Young-diagram inequalities for the SU(4) double sawtooth chain

For each n ∈ ℤ, the sites aₙ, bₙ and cₙ have four states (colours), P swaps two sites, and

H = Σₙ [4 [P(aₙ, bₙ) + P(aₙ, cₙ) + P(bₙ, aₙ₊₁) + P(cₙ, aₙ₊₁)] + P(aₙ, aₙ₊₁)].

Bound the ground-state energy per cell, e, in exact rationals.

Bounds and percentage ranges are rounded outwards (lower ends down, upper ends up), but values after ≈ are rounded to the nearest. The gap and percentages come from the printed bounds.

Averaged over n, let x = ⟨P(aₙ, bₙ) + P(aₙ, cₙ) + P(bₙ, aₙ₊₁) + P(cₙ, aₙ₊₁)⟩/4 and y = ⟨P(aₙ, aₙ₊₁)⟩, so that e = 16x + y. A block here is two groups of sites, with one coupling inside each and one between them. The sum P(A) of all swaps in a group equals Σ(column − row) over the boxes of its Young diagram, which has at most four rows and is written by row lengths. The swaps across are P(A; B) = P(A ∪ B) − P(A) − P(B), and α⊗β → γ gives the diagrams of A, B and A ∪ B. A block's lowest level, averaged over its images under the lattice's symmetries, is a linear inequality on the means, and a linear program combines these.

Single bonds give x ≥ −1 and y ≥ −1, so e ≥ −16 − 1 = −17. Such blocks of three or four gain nothing in x and y alone.

Blocks of five sites:
- P(b₁, c₁, b₂, c₂; a₂) is least for [211]⊗[1] → [2111], at −5 + 2 = −3, so x ≥ −3/4 (the last optimum had −1).
- P(a₁, b₁, c₁, a₃; a₂) is least for [211]⊗[1] → [2111], at −5 + 2 = −3, so x + y ≥ −3/2 (was −2).
Then e = 15x + (x + y) ≥ −45/4 − 3/2 = −51/4 = −12.75. An optimal point is x = −3/4, y = −3/4.

Blocks of six sites:
- P(a₁, b₁, c₁, b₂, c₂; a₂) is least for [221]⊗[1] → [2211], at −5 + 2 = −3, tied with [311]⊗[1] → [3111], so 4x + y ≥ −3 (was −15/4).
Then e = 12x + (4x + y) ≥ −9 − 3 = −12. An optimal point is x = −3/4, y = 0.

Bring in the uncoupled p = ⟨P(bₙ, cₙ)⟩, q = ⟨P(bₙ, cₙ₊₁) + P(cₙ, bₙ₊₁)⟩/2, r = ⟨P(bₙ, bₙ₊₁) + P(cₙ, cₙ₊₁)⟩/2 and t = ⟨P(aₙ, bₙ₊₁) + P(aₙ, cₙ₊₁) + P(bₙ, aₙ₊₂) + P(cₙ, aₙ₊₂)⟩/4, which must cancel in the end:
- 3P(a₁, b₂, c₂; b₁, c₁, a₂) + P(a₁, b₂, c₂) + 3P(b₁, c₁, a₂) is least for [21]⊗[111] → [2211], at 3(−5 − 0 + 3) + 0 + 3×(−3) = −15, tied with [21]⊗[21] → [2211] and [3]⊗[111] → [3111], so 18x + 3y + 4p + 6q + 6r + 2t ≥ −15.
- 4P(b₁, c₁, b₂, c₂; a₂) − P(b₁, c₁, b₂, c₂) is least for [211]⊗[1] → [2111], at 4(−5 + 2) − (−2) = −10, tied with [31]⊗[1] → [311] and [4]⊗[1] → [41], so 8x − p − q − r ≥ −5.
- 2P(c₁, b₂; a₂) − P(c₁, b₂) is least for [11]⊗[1] → [111], at 2(−3 + 1) − (−1) = −3, tied with [2]⊗[1] → [21], so 4x − q ≥ −3.
- 2P(b₁, b₂; a₂) − P(b₁, b₂) is least for [11]⊗[1] → [111], at 2(−3 + 1) − (−1) = −3, tied with [2]⊗[1] → [21], so 4x − r ≥ −3.
- −2P(b₂, c₂; a₁) + P(b₂, c₂) is least for [11]⊗[1] → [21], at −2(0 + 1) + (−1) = −3, tied with [2]⊗[1] → [3], so p − 4t ≥ −3.
Then e = (1/3)(4x + y) + (2/9)(18x + 3y + 4p + 6q + 6r + 2t) + (8x − p − q − r) + (1/3)(4x − q) + (1/3)(4x − r) + (1/9)(p − 4t) ≥ −1 − 10/3 − 5 − 1 − 1 − 1/3 = −35/3 ≈ −11.6667. An optimal point is x = −13/18, y = −1/9, p = −1, q = 1/9, r = 1/9, t = 1/2.

All two-group blocks of up to six among seven consecutive sites (ordered a₁, b₁, c₁, a₂, …), with 9 unknowns, stay at −35/3. The uncoupled p, q, r and t were picked with hindsight, by trying subsets of the means in this program's certificate.

From above, take products of antisymmetrized blocks. A swap is −1 inside one, and between blocks its mean is the chance of equal colours. Periods of 1, 2, 3 and 4 cells were searched.
- Single sites, repeated every two cells: give colour 1 to a₁, colour 2 to b₁, c₁, b₂, c₂ and colour 3 to a₂. Then x = 0 and y = 0, so e ≤ 0.
- Pairs, repeated every four cells: antisymmetrize a₂b₂ in colours {1, 2}, c₂a₃ in colours {3, 4}, a₄b₄ in colours {2, 4} and c₄a₅ in colours {1, 3}; give colour 1 to b₃, c₃ and colour 4 to b₁, c₁. Then x = (12×0 − 4×1)/16 = −1/4 and y = (2×1/4 + 2×0)/4 = 1/8, so e ≤ −31/8 = −3.875.
- Up to four sites, repeated every four cells: antisymmetrize a₁b₁c₁a₂ in a singlet, b₂c₂a₃b₃ in a singlet and c₃a₄b₄c₄ in a singlet. Then x = (−10×1 + 6×1/4)/16 = −17/32 and y = (−1 + 3×1/4)/4 = −1/16, so e ≤ −137/16 = −8.5625.

Numerically, weighted clusters of 8 sites certify e ≥ −10.918 (2 s for the best cluster tried), and a matrix-product state of bond dimension 32 certifies e ≤ −9.905 (10 s). The gap between the rational bounds −35/3 and −137/16 is 3.10, about 22% of the best upper bound's depth below the infinite-temperature energy of 4.25. By the numerical bounds, the rational lower bound's own error is 24 to 57% of that gap.

The matrix-product state has x = −0.617, y = −0.029, p = −0.998, q = 0.223, r = 0.223 and t = 0.338 (uncertified).

With coupling J on the y bonds, e = 16x + Jy. Keep to coupled pairs. Other blocks then matter too:
- P(a₁, b₁, c₁, b₂, a₃; a₂) is least for [221]⊗[1] → [2211], at −5 + 2 = −3, tied with [311]⊗[1] → [3111], so 3x + 2y ≥ −3.

J | optimal x, y | e ≥
0 to 4 | −3/4, 0 | −12
4 to 32/3 | −3/5, −3/5 | −48/5 − (3/5)J
32/3 to 16 | −1/3, −1 | −16/3 − J